Which excitation classes a density-matrix bound needs: HSBO with B–O at 2.1 Å, (6e, 6o)

The model geometry is planar Cs, with these bond lengths in Å: B–O 1.21; B–S 1.77; S–H 1.34. Angles: O–B–S 180°, H–S–B 94°. From there B–O is set to 2.1 Å, the pieces moving rigidly. H is the Coulomb Hamiltonian of 6 electrons in the 6 natural orbitals of a ¹A′ CASSCF/cc-pVDZ solution, with 12 inner orbitals (10 a′, 2 a″) kept full. This finite model is defined by its integrals in double precision, and its lower bounds say nothing about the continuum.

Orbitals (Cs labels; main atomic weights):
1 (a″): O 2pπ
2 (a′): in-plane π(B–O); O 2p 71%, B 2p 21%
3 (a′): σ(B–O); O 2p 60%, B 2p 21%
4 (a′): σ*(B–O); O 2p 46%, B 2s 28%
5 (a′): in-plane π*(B–O); B 2p 68%, O 2p 22%
6 (a″): π*(B–O, B–S); B 2p 65%, S 3p 7%, non-valence 21%

The determinant Φ with occupations |222000⟩ lies at −497.3685 hartree. E is H's lowest singlet eigenvalue, in millihartree (mEh) from there, and −E will be called the correlation energy. If operators are sorted by whether each index is filled or empty in Φ, which classes tighten the lower bound?

Energy bounds are rounded outwards (lower ones down, upper ones up). The gaps and percentages that follow come from the printed numbers.

⟨H⟩ is linear in the one- and two-electron density matrices (the moments), so its minimum under conditions that every state obeys is a lower bound, here certified in interval arithmetic. The minimizing moments are called the optimum. With annihilators a, occupations n = a†a and their total N, ⟨B†B⟩ ≥ 0 for any linear combination B of monomials aa (D), a†a† (Q) or a†a (G). For aaa (T1) or a†aa (T2), the three-electron terms cancel in ⟨B†B + BB†⟩ ≥ 0. The moments are spin-invariant, and obey the sum rules ⟨X(N − 6)⟩ = ⟨XS_z⟩ = 0 for X = 1 or a†a.

Full CI (95 ¹A′ functions) gives a state Ψ with the leading weights |222000⟩ 0.811, |220200⟩ 0.035, |202020⟩ 0.032, |211110⟩ 0.022, |121101⟩ 0.014, |112011⟩ 0.013 and occupations 1.939, 1.825, 1.820, 0.184, 0.174, 0.058. Ψ proves E ≤ −199.28 and is numerically exact, so a lower bound's gap to that is its own slack. DQG gives E ≥ −215.14 in 0.05 s, a gap of 15.86 mEh, or 8.0% of the correlation energy.

Write o for an annihilator on the filled orbitals 1, 2 and 3, and v for one on the empty 4, 5 and 6. The column Φ has ⟨B†B⟩, or ⟨B†B + BB†⟩, in Φ for a monomial B on distinct spin orbitals. Moments are uncertified. Barring one class of monomials from the B of DQG gives:
class | monomials | Φ | E ≥ without it | factor on the gap
oo (D) | C(6,2) = 15 | 1 | −219.8 | ×1.29
ov (D) | 6×6 = 36 | 0 | −216.17 | ×1.06
vv (D) | C(6,2) = 15 | 0 | −220.5 | ×1.34
o†o† (Q) | C(6,2) = 15 | 0 | −221.6 | ×1.41
o†v† (Q) | 6×6 = 36 | 0 | −216.80 | ×1.10
v†v† (Q) | C(6,2) = 15 | 1 | −219.9 | ×1.30
o†o (G) | 6×6 = 36 | 0 | −287.6 | ×5.57
o†v (G) | 6×6 = 36 | 0 | −1302 | ×69.5
v†o (G) | 6×6 = 36 | 1 | −1232 | ×65.1
v†v (G) | 6×6 = 36 | 0 | −404 | ×12.9

Without vv, the optimum violates D, for example on orbitals 2 [in-plane π(B–O)], 4 [σ*(B–O)] and 5 [in-plane π*(B–O)]. Take B₁ = a₂↓a₂↑, B₂ = a₄↓a₄↑ and B₃ = a₅↓a₅↑.
rounded mean of | Ψ | optimum
B₁†B₁ = n₂↑n₂↓ | 0.886 | 0.884
B₂†B₂ = n₄↑n₄↓ | 0.058 | 0.065
B₃†B₃ = n₅↑n₅↓ | 0.052 | 0.044
B₁†B₂ = a†₂↑a†₂↓a₄↓a₄↑ | −0.057 | −0.099
B₁†B₃ = a†₂↑a†₂↓a₅↓a₅↑ | −0.180 | −0.206
B₂†B₃ = a†₄↑a†₄↓a₅↓a₅↑ | 0.017 | −0.014
For B = B₁ + B₂ + 3B₃, the last column gives ⟨B†B⟩ = 0.884 + 0.065 + 9×0.044 − 2×0.099 − 6×0.206 − 6×0.014 = −0.173, against 0.320 in Ψ.

Without o†o†, the optimum violates Q, for example on orbitals 2 [in-plane π(B–O)], 3 [σ(B–O)] and 4 [σ*(B–O)]. Take B₁ = a†₄↑a†₄↓, B₂ = a†₂↑a†₂↓ and B₃ = a†₃↑a†₃↓.
rounded mean of | Ψ | optimum
B₁†B₁ = (1−n₄↑)(1−n₄↓) = 1 − n₄↑ − n₄↓ + n₄↑n₄↓ | 0.874 | 0.862
B₂†B₂ = (1−n₂↑)(1−n₂↓) = 1 − n₂↑ − n₂↓ + n₂↑n₂↓ | 0.062 | 0.068
B₃†B₃ = (1−n₃↑)(1−n₃↓) = 1 − n₃↑ − n₃↓ + n₃↑n₃↓ | 0.064 | 0.067
B₁†B₂ = a₄↓a₄↑a†₂↑a†₂↓ = a†₂↑a†₂↓a₄↓a₄↑ | −0.057 | −0.098
B₁†B₃ = a₄↓a₄↑a†₃↑a†₃↓ = a†₃↑a†₃↓a₄↓a₄↑ | −0.194 | −0.227
B₂†B₃ = a₂↓a₂↑a†₃↑a†₃↓ = a†₃↑a†₃↓a₂↓a₂↑ | 0.008 | −0.031
For B = B₁ + 2B₂ + 3B₃, the last column gives ⟨B†B⟩ = 0.862 + 4×0.068 + 9×0.067 − 4×0.098 − 6×0.227 − 12×0.031 = −0.389, against 0.402 in Ψ.

Without o†v, the optimum violates G, for example on orbitals 2 [in-plane π(B–O)], 3 [σ(B–O)], 4 [σ*(B–O)] and 5 [in-plane π*(B–O)]. Take B₁ = a†₄↑a₃↑, B₂ = a†₃↓a₄↓ and B₃ = a†₂↑a₅↑.
rounded mean of | Ψ | optimum
B₁†B₁ = n₃↑(1−n₄↑) = n₃↑ − n₃↑n₄↑ | 0.892 | 0.655
B₂†B₂ = (1−n₃↓)n₄↓ = n₄↓ − n₃↓n₄↓ | 0.074 | 0.296
B₃†B₃ = (1−n₂↑)n₅↑ = n₅↑ − n₂↑n₅↑ | 0.072 | 0.295
B₁†B₂ = a†₃↑a₄↑a†₃↓a₄↓ = a†₃↑a†₃↓a₄↓a₄↑ | −0.194 | −0.391
B₁†B₃ = a†₃↑a₄↑a†₂↑a₅↑ = −a†₂↑a†₃↑a₅↑a₄↑ | 0.045 | 0.406
B₂†B₃ = a†₄↓a₃↓a†₂↑a₅↑ = −a†₂↑a†₄↓a₅↑a₃↓ | −0.021 | 0.022
For B = B₁ + B₂ − B₃, the last column gives ⟨B†B⟩ = 0.655 + 0.296 + 0.295 − 2×0.391 − 2×0.406 − 2×0.022 = −0.392, against 0.602 in Ψ.

Now add one three-index class to DQG. An eigenvalue is the least value of a condition's mean square over B with coefficients of norm 1, here at the DQG optimum (– if above −10⁻⁵).
class | monomials | Φ | eigenvalue | E ≥ | gap closed
ooo (T1) | C(6,3) = 20 | 1 | – | −215.14 | 0%
oov (T1) | C(6,2)×6 = 90 | 0 | −0.0090 | −213.80 | 8.4%
ovv (T1) | 6×C(6,2) = 90 | 0 | −0.0098 | −213.64 | 9.5%
vvv (T1) | C(6,3) = 20 | 1 | – | −215.14 | 0%
o†oo (T2) | 6×C(6,2) = 90 | 0 | – | −215.14 | 0%
o†ov (T2) | 6×6×6 = 216 | 0 | −0.014 | −212.26 | 18%
o†vv (T2) | 6×C(6,2) = 90 | 1 | – | −215.14 | 0%
v†oo (T2) | 6×C(6,2) = 90 | 1 | – | −215.14 | 0%
v†ov (T2) | 6×6×6 = 216 | 0 | −0.014 | −212.24 | 18%
v†vv (T2) | 6×C(6,2) = 90 | 0 | – | −215.14 | 0%

Within v†ov, the DQG optimum violates T2, for example on orbitals 2 [in-plane π(B–O)], 3 [σ(B–O)], 4 [σ*(B–O)] and 5 [in-plane π*(B–O)]. Take B₁ = a†₄↓a₅↑a₃↑, B₂ = a†₅↓a₅↑a₃↑ and B₃ = a†₄↓a₅↑a₂↑ (braces are anticommutators).
rounded mean of | Ψ | DQG
{B₁†, B₁} = n₃↑(1−n₄↓)n₅↑ + (1−n₃↑)n₄↓(1−n₅↑) = n₄↓ − n₃↑n₄↓ + n₃↑n₅↑ − n₄↓n₅↑ | 0.0834 | 0.0977
{B₂†, B₂} = n₃↑n₅↑(1−n₅↓) + (1−n₃↑)(1−n₅↑)n₅↓ | 0.0369 | 0.0404
{B₃†, B₃} = n₂↑(1−n₄↓)n₅↑ + (1−n₂↑)n₄↓(1−n₅↑) | 0.0123 | 0.0098
{B₁†, B₂} = −[n₃↑n₅↑ − (1−n₃↑)(1−n₅↑)]a†₅↓a₄↓ = (1 − n₃↑ − n₅↑)a†₅↓a₄↓ | −0.0222 | −0.0259
{B₁†, B₃} = [(1−n₄↓)n₅↑ − n₄↓(1−n₅↑)]a†₃↑a₂↑ = −(n₄↓ − n₅↑)a†₃↑a₂↑ | −0.0245 | −0.0313
{B₂†, B₃} = −[n₅↑ + (1−n₅↑)]a†₃↑a†₄↓a₅↓a₂↑ = −a†₃↑a†₄↓a₅↓a₂↑ | −0.0026 | −0.0047
For B = B₁ + B₂ + 2B₃, the last column gives ⟨B†B + BB†⟩ = 0.0977 + 0.0404 + 4×0.0098 − 2×0.0259 − 4×0.0313 − 4×0.0047 = −0.0185, against 0.0167 in Ψ. Alone, this 3×3 block gives E ≥ −215.04, closing 0.6% of the gap.

Two classes in the same B also bring their cross terms. The best six of the 21 pairs within T1 or T2:
pair | their separate shares | E ≥ | gap closed
o†ov with v†ov | 18% and 18% | −210.44 | 30%
v†ov with v†vv | 18% and 0% | −211.44 | 23%
o†ov with v†vv | 18% and 0% | −211.47 | 23%
o†oo with v†ov | 0% and 18% | −211.56 | 23%
o†oo with o†ov | 0% and 18% | −211.57 | 23%
o†ov with v†oo | 18% and 0% | −211.67 | 22%

Across o†ov and v†ov, the DQG optimum violates T2, for example on orbitals 2 [in-plane π(B–O)], 3 [σ(B–O)], 4 [σ*(B–O)] and 5 [in-plane π*(B–O)]. Take B₁ = a†₄↓a₄↑a₂↑, B₂ = a†₃↓a₅↑a₃↑ and B₃ = a†₄↓a₅↑a₂↑, with {B₁†, B₂} = 0.
rounded mean of | Ψ | DQG
{B₁†, B₁} = n₂↑n₄↑(1−n₄↓) + (1−n₂↑)(1−n₄↑)n₄↓ = n₄↓ + n₂↑n₄↑ − n₂↑n₄↓ − n₄↑n₄↓ | 0.0365 | 0.0443
{B₂†, B₂} = n₃↑(1−n₃↓)n₅↑ + (1−n₃↑)n₃↓(1−n₅↑) | 0.0273 | 0.0307
{B₃†, B₃} = n₂↑(1−n₄↓)n₅↑ + (1−n₂↑)n₄↓(1−n₅↑) | 0.0123 | 0.0098
{B₁†, B₃} = [n₂↑(1−n₄↓) − (1−n₂↑)n₄↓]a†₄↑a₅↑ = (n₂↑ − n₄↓)a†₄↑a₅↑ | −0.0178 | −0.0217
{B₂†, B₃} = −[n₅↑ + (1−n₅↑)]a†₃↑a†₄↓a₃↓a₂↑ = −a†₃↑a†₄↓a₃↓a₂↑ | 0.0041 | 0.0091
For B = B₁ − B₂ + 3B₃, the last column gives ⟨B†B + BB†⟩ = 0.0443 + 0.0307 + 9×0.0098 − 6×0.0217 − 6×0.0091 = −0.0216, against 0.0431 in Ψ. Alone, this 3×3 block gives E ≥ −215.08, closing 0.4% of the gap.

Across v†ov and v†vv, the DQG optimum violates T2, for example on orbitals 2 [in-plane π(B–O)], 4 [σ*(B–O)] and 5 [in-plane π*(B–O)]. Take B₁ = a†₄↓a₄↑a₂↑, B₂ = a†₄↓a₅↑a₄↑ and B₃ = a†₄↓a₅↑a₂↑.
rounded mean of | Ψ | DQG
{B₁†, B₁} = n₂↑n₄↑(1−n₄↓) + (1−n₂↑)(1−n₄↑)n₄↓ = n₄↓ + n₂↑n₄↑ − n₂↑n₄↓ − n₄↑n₄↓ | 0.0365 | 0.0443
{B₂†, B₂} = n₄↑(1−n₄↓)n₅↑ + (1−n₄↑)n₄↓(1−n₅↑) | 0.0139 | 0.0126
{B₃†, B₃} = n₂↑(1−n₄↓)n₅↑ + (1−n₂↑)n₄↓(1−n₅↑) | 0.0123 | 0.0098
{B₁†, B₂} = −[n₄↑(1−n₄↓) − (1−n₄↑)n₄↓]a†₂↑a₅↑ = −(n₄↑ − n₄↓)a†₂↑a₅↑ | 0.0022 | 0.0027
{B₁†, B₃} = [n₂↑(1−n₄↓) − (1−n₂↑)n₄↓]a†₄↑a₅↑ = (n₂↑ − n₄↓)a†₄↑a₅↑ | −0.0178 | −0.0217
{B₂†, B₃} = [(1−n₄↓)n₅↑ − n₄↓(1−n₅↑)]a†₄↑a₂↑ = −(n₄↓ − n₅↑)a†₄↑a₂↑ | −0.0037 | −0.0099
For B = B₁ + B₂ + 2B₃, the last column gives ⟨B†B + BB†⟩ = 0.0443 + 0.0126 + 4×0.0098 + 2×0.0027 − 4×0.0217 − 4×0.0099 = −0.0249, against 0.0180 in Ψ. Alone, this 3×3 block gives E ≥ −215.00, closing 0.9% of the gap.

From the best pair, classes are added according to the eigenvalue that they expose at the last optimum.
added | eigenvalue | spin-adapted operators | E ≥ | gap over −E | DQG gap closed | seconds
o†ov, v†ov | −0.018 | 162 | −210.44 | 5.6% | 30% | 0.2
v†oo | −0.0041 | 198 | −209.51 | 5.1% | 35% | 0.2
v†vv | −0.0045 | 234 | −206.91 | 3.8% | 52% | 0.2
o†oo | −0.0040 | 270 | −204.93 | 2.8% | 64% | 0.3
o†vv | −0.0029 | 306 | −202.81 | 1.8% | 78% | 0.3
ooo, oov, ovv, vvv | not calculated | 396 | −202.81 | 1.8% | 78% | 0.4

With 41% of the operators, o†ov and v†ov bring 38% of what all of T1 and T2 bring.